Stability against breakup of charges (+2, +2, −1, −3) of masses (∞, 3, 1.5, 1) in a plane

Four point charges move in a continuous plane, with H = Σ pᵢ²/2mᵢ + Σᵢ<ⱼ qᵢqⱼ/rᵢⱼ and ħ = 1. Particles 1 to 4 have charges +2, +2, −1, −3 and masses ∞, 3, 1.5, 1. E is the bottom of the spectrum. Labels such as 13 name groups of particles. Is there a bound state, and by how much?

All bounds are rounded outwards (lower ones down, upper ones up). Percentages come from the printed numbers and, except the first trial function's, are rounded down.

By the HVZ theorem the continuum starts at the lowest breakup into two fragments. A trial energy proves binding only against lower bounds on those. A fragment with no attraction counts as 0, and a pair with attraction −g/r and ν = 1/mᵢ + 1/mⱼ has −2g²/ν. Triples are bounded below by a verified local energy (Barta) or by their pairs. Upper bounds come from Gaussians or from their own breakups. Rounded outwards:
13: g = 2, ν = 2/3, energy −12
14: g = 6, ν = 1, energy −72
23: g = 2, ν = 1, energy −8
24: g = 6, ν = 4/3, energy −54
123: [−12.025, −12.000], not shown to be below its pair 13
124: [−94.351, −93.560], at least 29% below its pair 14
134: [−72.109, −72.000], not shown to be below its pair 14
234: [−54.093, −54.000], not shown to be below its pair 24

The breakups are:
fragments | their charges | energy
124 + 3 | +1, −1 | [−94.351, −93.560]
14 + 23 | −1, +1 | −80
134 + 2 | −2, +2 | [−72.109, −72.000]
13 + 24 | +1, −1 | −66
234 + 1 | −2, +2 | [−54.093, −54.000]
123 + 4 | +3, −3 | [−12.025, −12.000]
12 + 34 | +4, −4 | 0
The lowest is 124 + 3. If the lowest breakup has oppositely charged fragments, their 1/r tail binds them. Here every breakup is of that type. So the system is bound whatever a trial function gives.

A first trial function is exp(−Σ aᵢⱼrᵢⱼ²), with a₁₃ = 1.8, a₁₄ = 55, a₂₃ = 5.0, a₂₄ = 3.2 and the rest zero. Its kinetic energy is Σaν ≈ (1.8 × 2/3 + 55 × 1 + 5.0 × 1 + 3.2 × 4/3) ≈ 65.5. Each ⟨1/r⟩ is √(2π/Ω), where Ω is the pair's resistance in a network of conductances aᵢⱼ: Ω₁₂ = 0.2300, Ω₁₃ = 0.2714, Ω₁₄ = 0.01788, Ω₂₃ = 0.1632, Ω₂₄ = 0.2226, Ω₃₄ = 0.2707. The potential energy is 4 × 5.227 − 2 × 4.812 − 6 × 18.75 − 2 × 6.205 − 6 × 5.313 + 3 × 4.818 ≈ −131.1. The total, about −65.6, is 30% short of −94.351.

Sums of such Gaussians, with every aᵢⱼ locally optimized as a random search adds terms, under a growing cap on their widths, give in ball arithmetic the upper bounds U. Margins are relative, and rounded down.
Gaussians | U | margin below −94.351 | below −93.560 (no proof) | seconds
1 | −69.0 | −26.9% | −26.3% | 0.02
3 | −86.8 | −8.01% | −7.23% | 0.08
8 | −95.0 | 0.687% | 1.53% | 0.3
20 | −97.060 | 2.87% | 3.74% | 0.9
60 | −97.706 | 3.55% | 4.43% | 2.8
200 | −97.777 | 3.63% | 4.50% | 12

U first passes −94.351 with eight Gaussians. The system is bound, by at least 3.42. A separate splitting of H into triples gives E ≥ −106.91, so the binding energy is at most 13.4.

In the last trial state (⟨1/r⟩ is rounded so as to raise the energy, and ⟨r⟩ is uncertified):
pairs | qᵢqⱼ | ⟨1/r⟩ | ⟨r⟩ | ⟨r⟩ of the pair alone
12 | +4 | 10.198 | 0.138 | –
13 | −2 | 7.1720 | 0.277 | 0.167
14 | −6 | 22.460 | 0.0892 | 0.0833
23 | −2 | 6.7888 | 0.289 | 0.250
24 | −6 | 15.187 | 0.128 | 0.111
34 | +3 | 5.8207 | 0.296 | –